Two bosons and an impurity in a one-dimensional trap

Two identical bosons A of mass 1 and an atom B of mass 4 move on a continuous line, each in a harmonic trap with ħ = ω = 1. Pairs repel by gδ(x − x′), with g(AA) = 5 and g(AB) = 5. E is the lowest level of even parity of the internal motion, without the centre of mass's ½.

Bounds are rounded outwards (lower ones down, upper ones up). Gaps come from the printed numbers.

In mass-scaled coordinates this is a plane oscillator, where a pair of reduced mass μ makes a δ line of strength γ = g√μ: 5√(1/2) = 3.5355 for AA and 5√(4/5) = 4.4721 for AB. Each ordering fills a wedge of angle φ, with cos²φ = (1/2) × (4/5)/1² = 2/5 (50.768°) for AAB and cos²φ = (4/5) × (4/5)/4² = 1/25 (78.463°) for ABA. Free levels are 1, 3, 3, 5, 5, 5, 7, 7, …, and hard cores on all three pairs give 1 + 180°/78.463° in ABA, so 1 ≤ E ≤ 3.295.

In the free state with (0, 0) quanta along and across AA, √π V = 3.5355 + 2 × 4.4721 ≈ 12.480, so first order estimates 1 + 12.480/√π = 8.041, beyond even the hard-core value.

Weinstein weakens each line by letting it act on only n Hermite modes. With G their free resolvent, each negative eigenvalue of 1/γ + G(ε) is a level lifted above ε. Take ε = 2.36 and the mode exp(−x²/2), which leaves 1.86 for the motion across. On one line G = Γ(−0.68)/2Γ(−0.18) = 0.3239. Between lines √π G = Σⱼ C(2j, j) 4⁻ʲ cos²ʲφ/(2j + 1 − ε):
AA and AB: −1/1.36 + (1/5)/0.64 + (3/50)/2.64 + (1/50)/4.64 + (7/1000)/6.64 + …, so the whole series gives G = −0.2225
AB and the other AB: −1/1.36 + (1/50)/0.64 + (3/5000)/2.64 + 2.00×10⁻⁵/4.64 + 7.00×10⁻⁷/6.64 + …, so G = −0.3971.
On AA and the normalized sum of the AB modes (whose coupling to AA gains √2), 1/γ + G = [[0.2828 + 0.3239, −0.3147], [−0.3147, 0.2236 + 0.3239 − 0.3971]], with eigenvalues −0.010 and 0.767. Of one free level under 2.36, none can stay, so E ≥ 2.36. At 2.41, [[0.661, −0.272], [−0.272, 0.221]] lifts zero of one, too few.

Rayleigh–Ritz with polynomials in each wedge's polar coordinates gives upper bounds. Gaps are relative to the shift from 1, about 1.97.
n | trial functions | lower | upper | gap | time
1 | 6 | 2.36 | 3.28 | 47% | 80 ms
2 | 15 | 2.931 | 2.970 | 2.0% | 80 ms
4 | 45 | 2.9640 | 2.9686 | 0.23% | 90 ms
8 | 91 | 2.96760 | 2.96856 | 0.049% | 0.14 s
16 | 191 | 2.96830 | 2.96856 | 0.013% | 0.26 s
32 | 305 | 2.968485 | 2.968559 | 0.0038% | 0.62 s
So 2.968485 ≤ E ≤ 2.968559. Eight modes give 2.484 without AA (whose trial ⟨V⟩ is 0.040) and 1.726 without AB (whose trial ⟨V⟩ is 0.314).

The same methods enclose the other low levels of this symmetry.
level | free | bounds (lower at n = 8) | all cores hard
second | 3 | [3.82234, 3.82248] | 1 + 180°/50.768° ≈ 4.546 in AAB
third | 3 | [4.8852, 4.8890] | 3 + 180°/78.463° ≈ 5.294 in ABA
fourth | 5 | [5.74357, 5.74402] | 3 + 180°/50.768° ≈ 6.546 in AAB
fifth | 5 | [6.8105, 6.8198] | 5 + 180°/78.463° ≈ 7.294 in ABA
sixth | 5 | [6.896067, 6.896095] | 1 + 540°/78.463° ≈ 7.882 in ABA

Scaling all couplings:
g(AA), g(AB) | lower at n = 16 | upper
0.5, 0.5 | 1.582441 | 1.582512
2.5, 2.5 | 2.62221 | 2.62262
10, 10 | 3.13878 | 3.13892
50, 50 | 3.263921 | 3.263978